A four-state model of the C1–C2 π bond order in the pentadienyl anion, bounded by hand

The pentadienyl anion, C₅H₇⁻, is the planar all-trans zigzag CH₂–CH–CH–CH–CH₂, numbered 1 to 5 in that order. Its chain bonds lie in the yz plane at ±30° to +y, with the even atoms towards +z, and all its angles are 120°. Its bonds, and their symmetric copies, are C1–C2 = 1.39, C2–C3 = 1.43 and C–H = 1.09 Å. Take the Coulomb Hamiltonian Ĥ of 6 π electrons (32 more are frozen) in 5 orbitals: π₁² π₂² π₃² of Hartree–Fock (RHF) in cc-pVDZ, and the 2 virtual π combinations closest to the STO-3G space. A is the C1–C2 π bond order, ½(u†v + v†u) summed over spin, for their atomic p_x orbitals u and v, averaged over its C₂v images. Atomic orbitals are the valence STO-3G functions, projected on the active orbitals and Löwdin-orthogonalized.

Keep only the RHF determinant Φ and the normalized parts π₃² → π₄² of ĤΦ, π₃ → π₅ of AΦ and π₂² → π₄² of ĤΦ. In that order, rounding defines a finite model. With rows separated by semicolons, the energy above Φ's, in 0.01 Eh, is
H = [0, 6, 0, 7; 6, 58, −9, 8; 0, −9, 42, 0; 7, 8, 0, 80],
and A = 0.7942 + 0.01B, with
B = [0, 0, 20, 0; 0, −47, 0, 0; 20, 0, −14, 0; 0, 0, 0, −99].
Enclose ⟨B⟩ in the lowest eigenvector ψ of H, whose eigenvalue is E₀. Bounds are rounded outwards.

The bounds on s² and 2sΔ, and the second proof's energy U, are rounded up before they are used. Widths and the percentage come from the printed numbers.

Without its first row and column, H has Gershgorin discs that start at 58 − 9 − 8 = 41, 42 − 9 = 33 and 80 − 8 = 72. By interlacing, its second eigenvalue is at least β = 33. The discs of B give −99 ≤ B ≤ 20. A trial vector with mean energy U and variance σ² is within an angle of ψ whose sine s obeys s² ≤ σ²/(σ² + (β − U)²). If B has mean b and variance Δ² in it, splitting ψ along and across it gives b − 2sΔ − s²(b + 99) ≤ ⟨B⟩ ≤ b + 2sΔ + s²(20 − b).

Φ itself has U = b = 0, σ² = 6² + 7² = 85 and Δ² = 20² = 400. So s² ≤ 85/(85 + 33²) ≈ 0.0725, 2sΔ ≤ 10.8, and ⟨B⟩ lies in [−18, 13].

First-order perturbation theory gives (1, −6/58, 0/42, −7/80), and 20 times that rounds to v = (20, −2, 0, −2). Then v·v = 408, Hv = (−26, −12, 18, −36) and Bv = (0, 94, 400, 198), so U = −424/408 ≈ −1.03922, σ² = 2440/408 − U² ≈ 4.9004, b = −584/408 ≈ −1.431 and Δ² = 208040/408 − b² ≈ 507.9. So s² ≤ 4.9004/(4.9004 + 34.039²) ≈ 0.00422, 2sΔ ≤ 2.93, and ⟨B⟩ lies in [−4.8, 1.6].

Correcting each entry but the first by its residual over H_ii − U gives (20, −2 + 14.1/59, −18/43, −2 + 38.1/81), and 5 times that rounds to v = (100, −9, −2, −8). Then v·v = 10149, Hv = (−110, 32, −3, −12) and Bv = (−40, 423, 2028, 792), so U = −11186/10149 ≈ −1.1021776, σ² = 13277/10149 − U² ≈ 0.093412, b = −18199/10149 ≈ −1.793 and Δ² = 4920577/10149 − b² ≈ 481.6. So s² ≤ 0.093412/(0.093412 + 34.102²) ≈ 8.04×10⁻⁵, 2sΔ ≤ 0.394, and ⟨B⟩ lies in [−2.20, −1.39].

A second proof needs no gap. If H + λB − L is positive, its mean in ψ gives λ⟨B⟩ ≥ L − E₀ ≥ L − U, with U = −1.1021 from the last v. Each L is just under the lowest eigenvalue of H + λB, found numerically, at the best of 12 round λ of each sign. For λ = 0.01 and L = −1.1226 that matrix is [1.1226, 6, 0.2, 7; 6, 58.6526, −9, 8; 0.2, −9, 42.9826, 0; 7, 8, 0, 80.1326]. Eliminating from the last row up, exactly but shown rounded, leaves [0.51111, 5.30116, 0.2; 5.30116, 57.85392, −9; 0.2, −9, 42.9826], then [0.51018, 5.34304; 5.34304, 55.96944], and finally 0.51018 − 5.34304²/55.96944 ≈ 0.0001. All pivots are positive, so ⟨B⟩ ≥ (−1.1226 + 1.1021)/0.01 = −2.05.

For λ = −0.01 and L = −1.0872 that matrix is [1.0872, 6, −0.2, 7; 6, 59.5572, −9, 8; −0.2, −9, 43.2272, 0; 7, 8, 0, 82.0772]. Eliminating from the last row up, exactly but shown rounded, leaves [0.4902, 5.31772, −0.2; 5.31772, 58.77745, −9; −0.2, −9, 43.2272], then [0.48928, 5.27608; 5.27608, 56.90363], and finally 0.48928 − 5.27608²/56.90363 ≈ 8×10⁻⁵. All pivots are positive, so ⟨B⟩ ≤ (−1.0872 + 1.1021)/(−0.01) = −1.49.

The second proof's interval is 1.4 times narrower than the first proof's best. Together they put ⟨B⟩ in [−2.05, −1.49], and this model's ⟨A⟩ in [0.7737, 0.7793]. Diagonalization (uncertified) gives E₀ = −1.1037, a second eigenvalue of 37.8 against β = 33, and ⟨B⟩ = −1.768, of whose size the width is 32%. With all ¹A₁ states of these orbitals, ⟨A⟩ would be 0.765; the bounds cover neither the truncation nor the rounding.